Ground state of a quantum graph with one independent loop and four Dirichlet ends

The wires are BC, FI, GH, GI, BO, HO of length 1; AB, CD, CF, DE, DG, HJ, FO, IO of length 2. On each, the Hamiltonian is −d²/dx². At an end marked O, ψ = 0. At the vertices A to J, ψ is continuous and its outgoing slopes add up to zero. Bound the lowest level λ₁.

Bounds are rounded outwards (lower ones down, upper ones up), and the tabulated energies are rounded up. Gaps come from the printed bounds.

The total length is 22, and cutting AB, DE or HJ would isolate a part from O, so rearrangement onto an interval with one free end gives λ₁ ≥ π²/1936 ≥ 0.00509.

The torsion function w solves −w″ = 1. Its vertex values, named after the vertices, obey Σ(own − neighbour's)/ℓ = Σℓ/2, summed over a vertex's wires, of lengths ℓ:

A − B = 2
−A + 5B − 2C = 4
−2B + 4C − D − F = 5
−C + 3D − E − G = 6
−D + E = 2
−C + 4F − 2I = 5
−D + 5G − 2H − 2I = 4
−2G + 5H − J = 4
−2F − 2G + 5I = 4
−H + J = 2

So (A, B, C, D, E, F, G, H, I, J) = (1283, 969, 1467, 2029, 2343, 1116, 1335, 903, 1106, 1217)/157.

wire | ℓ | w, with x from the first end | maximum | ∫w | ∫w²
AB | 2 | 1283/157 − x²/2 | 8.172 at A | 15.01 | 113.4
BC | 1 | 969/157 + 1153x/314 − x²/2 | 9.344 at C | 7.84 | 62.3
CD | 2 | 1467/157 + 438x/157 − x²/2 | 12.92 at D | 22.93 | 265.2
CF | 2 | 1467/157 − 37x/314 − x²/2 | 9.344 at C | 17.12 | 147.4
DE | 2 | 2029/157 + 2x − x²/2 | 14.924 at E | 28.51 | 407.2
DG | 2 | 2029/157 − 190x/157 − x²/2 | 12.92 at D | 22.09 | 247.4
FI | 1 | 1116/157 + 137x/314 − x²/2 | 7.203 at x = 137/314 | 7.16 | 51.3
GH | 1 | 1335/157 − 707x/314 − x²/2 | 8.503 at G | 7.21 | 52.6
GI | 1 | 1335/157 − 301x/314 − x²/2 | 8.503 at G | 7.86 | 61.9
HJ | 2 | 903/157 + 2x − x²/2 | 7.752 at J | 14.17 | 101.1
BO | 1 | 969/157 − 1781x/314 − x²/2 | 6.172 at B | 3.17 | 13.2
FO | 2 | 1116/157 − 401x/157 − x²/2 | 7.108 at F | 7.77 | 38.7
HO | 1 | 903/157 − 1649x/314 − x²/2 | 5.752 at H | 2.96 | 11.5
IO | 2 | 1106/157 − 396x/157 − x²/2 | 7.045 at I | 7.71 | 38.0

For a positive function, the least value of −w″/w is a lower bound (Barta), so λ₁ ≥ 1/max w ≥ 0.06700. As a trial state, w gives λ₁ ≤ ∫w/∫w² ≈ 171.5/1611, at most 0.1065.

Grounding one more vertex (ψ = 0 there) gives a lowest level of at most λ₂. The new torsion function peaks at 13.94 for A, 12.22 for B, 177/20 for C, 5.547 for D, 6.941 for E, 11.86 for F, 129/14 for G, 12.54 for H, 11.46 for I and 14.07 for J. With D grounded it has A = 355/64, B = 227/64, C = 131/32, E = 2, F = 137/32, G = 481/128, H = 865/256, I = 257/64, J = 1377/256 and peaks at A, so Barta gives λ₂ ≥ 0.180.

With more digits, the energy of w is 171.524/1611.24 ≈ 0.106455, and its variance is 22/1611.24 − 0.106455² ≈ 0.002321. Temple's bound is 0.106455 − 0.002321/(0.18 − 0.106455), so λ₁ ≥ 0.0748, above Barta's 0.06700. Each further step solves −v″ = w and replaces w by v. The table gives its energy and variance, and Temple's bound both with λ₂ ≥ 0.18 and with λ₂ ≥ 0.298, which an exact count of levels proves.

step | upper | variance | lower, with 0.18 | with 0.298 | smaller gap/upper | time so far
1 | 0.10646 | 0.002321 | 0.0748 | 0.0943 | 11% | <1 ms
2 | 0.102064 | 0.0001002 | 0.10077 | 0.10155 | 0.50% | 2 ms
3 | 0.1016667 | 9.6×10⁻⁶ | 0.101544 | 0.101617 | 0.049% | 4 ms
4 | 0.10162756 | 9.55×10⁻⁷ | 0.1016153 | 0.1016226 | 0.0049% | 7 ms